Bosons with pair hopping on the square lattice at filling 1/2

Each site of the infinite square lattice holds any number of bosons, n = b†b. A site has 4 neighbours.
H = −Σ_⟨ij⟩ K_ij + Σ u_i, with K_ij = b_i†b_j + (1/3)b_i†²b_j² + h.c. and u = 6n(n − 1).
Bound e, the lowest energy per site at mean density ⟨n⟩ = 1/2.

Bounds and percentage ranges are rounded outwards (lower ends down, upper ends up). Gaps and other percentages come from the printed numbers.

Anderson's bound writes H as a sum of overlapping cluster Hamiltonians h, each at least its lowest level. A chemical potential handles the density: replacing u by v = u + n shifts e by 0.5. Each h conserves N = Σ n, so small N can be diagonalized (levels at or near the minimum are rounded down, to certified floors). For the tail of large N, h is bounded by a sum of one-site floors, since K_ij ≤ κ_i + κ_j with κ = (2/3)n + (1/3)n².
A bond has h = −K₁₂ + ¼(v₁ + v₂). On |1, 1⟩, |2, 0⟩ (symmetrized) it is [1/2, −2; −2, 17/6]. For N = 0…2 the lowest levels are 0, −0.7501, −0.649. For whole n the floor is (7/6)n² − (23/12)n ≥ 2n − 19/6 on each end, so h ≥ 2N − 19/3, which is at least −0.3334 from N = 3 on. So e ≥ −0.5 + 2 × (−0.7501) ≥ −2.001.

For the star of bonds around a site, let h be 0.53u + 0.92n at the centre, plus the mean of 0.47u + 0.88n − 2K over its 4 neighbours. For N = 0…6 the lowest levels are 0, −0.489, −0.6849, −0.6842, −0.48, 0.015, 0.908. For whole n the floor is (377/150)n² − (539/150)n ≥ 0.79n − 1.87 on the centre and (323/600)n² − (491/600)n ≥ 0.79n − 1.07 on each of 4 tips, so h ≥ 0.79N − 6.15, which is at least −0.62 from N = 7 on. The stars add up to H with u replaced by u + 1.8n, so e ≥ −0.9 − 0.6849 ≥ −1.585.

Trial states bound e from above. The best Gutzwiller product of one-site states that was found has probabilities P(0), P(1), … ≈ 0.530, 0.441, 0.028, 0.001, <0.001, … with |⟨b⟩| = 0.65. From its unrounded amplitudes, on-site energy 0.373 and hopping −1.758 give e ≤ −1.385. Products of clusters of 2 sites, holding 1/4 of the bonds, give −1.397. Those of 4 sites, holding 1/2 of the bonds, give −1.412.

In the table, a cluster's bonds first have equal weights within a class, each with its share of its ends. Then each u, n and bond gets its own weight. The chemical potential is optimized for every entry. Sectors up to the listed N are certified one by one, on symmetric states, which hold the lowest level by Perron–Frobenius. A double star is a bond and every bond that touches it. 'With all neighbours' adds every adjacent site, and all bonds among them. Gaps from the reweighted bounds to −1.412 are relative to T = 1.76, the size of the hopping energy in the cluster product.
clusters | sites | N ≤ | states in the largest sector | e ≥ (equal) | e ≥ (reweighted) | gap | seconds
bonds | 2 | 24 | 13 | −2.001 | −2.001 | 33% | 0.08
4-rings | 4 | 6 | 16 | −1.685 | −1.685 | 16% | 0.04
stars | 5 | 8 | 53 | −1.586 | −1.585 | 9.8% | 0.1
two 4-rings on one bond | 6 | 9 | 518 | −1.601 | −1.588 | 10% | 0.3
double stars | 8 | 11 | 1425 | −1.560 | −1.543 | 7.4% | 0.5
bonds with all neighbours | 8 | 11 | 8334 | −1.556 | −1.541 | 7.3% | 2

Once averaged over the lattice's symmetries, a state has the same ⟨n⟩, ⟨u⟩ and ⟨K⟩ throughout each class, and reweighting exploits that. The optimum of the equally weighted bonds with all neighbours has these uncertified averages:
part | averages | its best share of the class's u or K
α: 2 sites of degree 4 | ⟨n⟩ = 0.50, ⟨u⟩ = 0.287 | 0.62
β: 2 sites of degree 1 | ⟨n⟩ = 0.49, ⟨u⟩ = 0.227 | 0.09
γ: 4 sites of degree 2 | ⟨n⟩ = 0.51, ⟨u⟩ = 0.264 | 0.29
1 bond α–α | ⟨K⟩ = 0.87 | 0.25
2 bonds α–β | ⟨K⟩ = 0.92 | 0.20
4 bonds α–γ | ⟨K⟩ = 0.90 | 0.48
2 bonds γ–γ | ⟨K⟩ = 0.96 | 0.07
After reweighting, ⟨u⟩ = 0.285 on sites and ⟨K⟩ = 0.91 on bonds. Leaving the weights of n, of u or of the bonds unoptimized gives −1.545, −1.550 or −1.555. With all weights free, also making equivalent sites agree on every P(n) up to n = 4 adds nothing visible. At the reweighted optimum (−1.541) the 8-site cluster has N = 4, and P(n) ≈ 0.523, 0.454, 0.023, <0.001, … on a site of degree 4, against 0.528, 0.445, 0.026, 0.001, <0.001, … in the cluster product. Thus −1.541 ≤ e ≤ −1.412, and the Gutzwiller bound is too high by 1.5% to 8.9% of T.

With the hopping scaled by s, using reweighted bonds with all neighbours:
s | e ≥ | Gutzwiller e ≤ | its largest |⟨b⟩|
1/4 | −0.322 | −0.272 | 0.54
1/2 | −0.690 | −0.593 | 0.59
3/4 | −1.099 | −0.966 | 0.62
5/4 | −2.010 | −1.841 | 0.67
As e is concave in s, the true hopping energy at s = 1 is at least (−2.01 + 1.412)/0.25 = −2.392 and at most (−1.412 + 0.322)/0.75 < −1.453.